He⁺ in a hard sphere with an axial octupole

In atomic units and without spin, H = ½p² − 2/r + 8(2z³ − 3x²z − 3y²z) in the continuum ball r < 1, with ψ = 0 at its wall. Enclose E, the lowest level with L_z = 0. Levels are counted within that sector.

Bounds are rounded outwards (lower ones and floors down, upper ones up). Gaps come from the printed numbers.

Split off U = 8(2z³ − 3x²z − 3y²z), which is at least −16 in the ball. The rest separates, and local energies bound its first levels:
level | orbital | at least | with U = −16
1 | 1s | −0.51 | −16.51
2 | 2p | 6.30 | −9.70
3 | 3d | 13.31 | −2.69
4 | 2s | 13.31 | −2.69
5 | 4f | 21.36 | 5.36
6 | 3p | 25.07 | 9.07

Try f = (1 − r)Y(0, 0), where Y(ℓ, m) are normalized spherical harmonics with Condon–Shortley signs.
  (2z³ − 3x²z − 3y²z)Y(0, 0) = r³[(2√7/7)Y(3, 0)], and ⟨r³⟩ = 5/28.
With ⟨½p²⟩ = 5 and ⟨1/r⟩ = 5/2, E ≤ 5 − 5 ≤ 0.00, and the variance is 12.22. Temple's bound E ≥ ⟨H⟩ − variance/(ρ − ⟨H⟩) needs a floor ρ under level 2 but above ⟨H⟩, and −9.70 is too low.

To raise it, replace U by sU − 16(1 − s), so that every level rises with s. A floor ρ for one level then stays valid at larger s. There, each negative root of (H − ρ)v = μ(H − ρ)²v in a basis gives a floor ρ + 1/μ for one of the levels below (Lehmann). With 105 polynomials, and each s chosen beforehand from their Ritz values:
s | floor used | new floors, from level 1 | seconds, given the matrices
0.2 | 9.07 for level 6 | −13.31, −6.52, 0.48, 0.51, 8.57 | 0.005
0.65 | 8.57 for level 5 | −6.13, 0.54, 7.48, 7.72 | 0.004
1 | 7.48 for level 3 | −0.56, 5.92 | 0.004
With ρ = 5.92 as the floor for level 2, the single function f gives E ≥ 0.000 − 12.22/5.92 ≥ −2.1. Four orthogonal functions, each normalized, do better:
function | row of H | row of H² | coefficient
(1 − r)Y(0, 0) | 0, 2.646, 1.489, 0 | 12.216, 55.847, 42.988, 22.856 | 100
(1 − r)(r − 1/2)Y(0, 0) | 2.646, 14.000, 1.969, 0.946 | 55.847, 326.774, 103.889, 121.968 | −16
r³(1 − r)Y(3, 0) | 1.489, 1.969, 24.750, 11.970 | 42.988, 103.889, 1018.795, 2055.751 | −5
r³(1 − r)(r − 3/4)Y(3, 0) | 0, 0.946, 11.970, 63.917 | 22.856, 121.968, 2055.751, 8231.121 | 1
That mixture has ⟨H⟩ ≈ −5524.465/10282 ≈ −0.537, ⟨H²⟩ ≈ 14549.694/10282 ≈ 1.415 and variance 1.13, so −0.72 ≤ E ≤ −0.53.

Lehmann's lower bound is Temple's for the best mixture. Here it and Ritz's upper bound use polynomials in r, x, y and z that vanish at the wall, and Δ ≈ 6.48 is the distance to level 2.
degree | functions | Lehmann from 5.92 | Ritz | gap/Δ | seconds, given the matrices
1 | 1 | −2.1 | 0.1 | 0.34 | 0.003
2 | 3 | −0.86 | −0.48 | 0.059 | 0.003
3 | 6 | −0.70 | −0.49 | 0.032 | 0.003
4 | 10 | −0.630 | −0.551 | 0.012 | 0.003
5 | 15 | −0.5615 | −0.5591 | 3.7e-4 | 0.003
7 | 28 | −0.56027 | −0.55934 | 1.4e-4 | 0.004
9 | 45 | −0.5593987 | −0.5593920 | 1.0e-6 | 0.004
11 | 66 | −0.55939253 | −0.55939239 | 2.2e-8 | 0.005
The first floor, −9.70, is below E itself.

The best function has ⟨2z³ − 3x²z − 3y²z⟩ ≈ −0.0152 (f has 0), and its largest weights are 0.9972 on Y(0, 0), 0.0027 on Y(3, 0), 2.4e-5 on Y(2, 0), 5.2e-6 on Y(4, 0) and 4.2e-6 on Y(6, 0) (uncertified).

Scaling the applied field:
factor | steps in s | level 2's floor before | after | lower | upper
0.1 | 1 | 4.70 | 6.30 | −0.5006 | −0.5005
0.3 | 1 | 1.50 | 6.27 | −0.5053 | −0.5052
0.7 | 2 | −4.90 | 6.11 | −0.5288 | −0.5287
1 | 3 | −9.70 | 5.92 | −0.5594 | −0.5593
1.3 | 4 | −14.50 | 5.65 | −0.6020 | −0.6019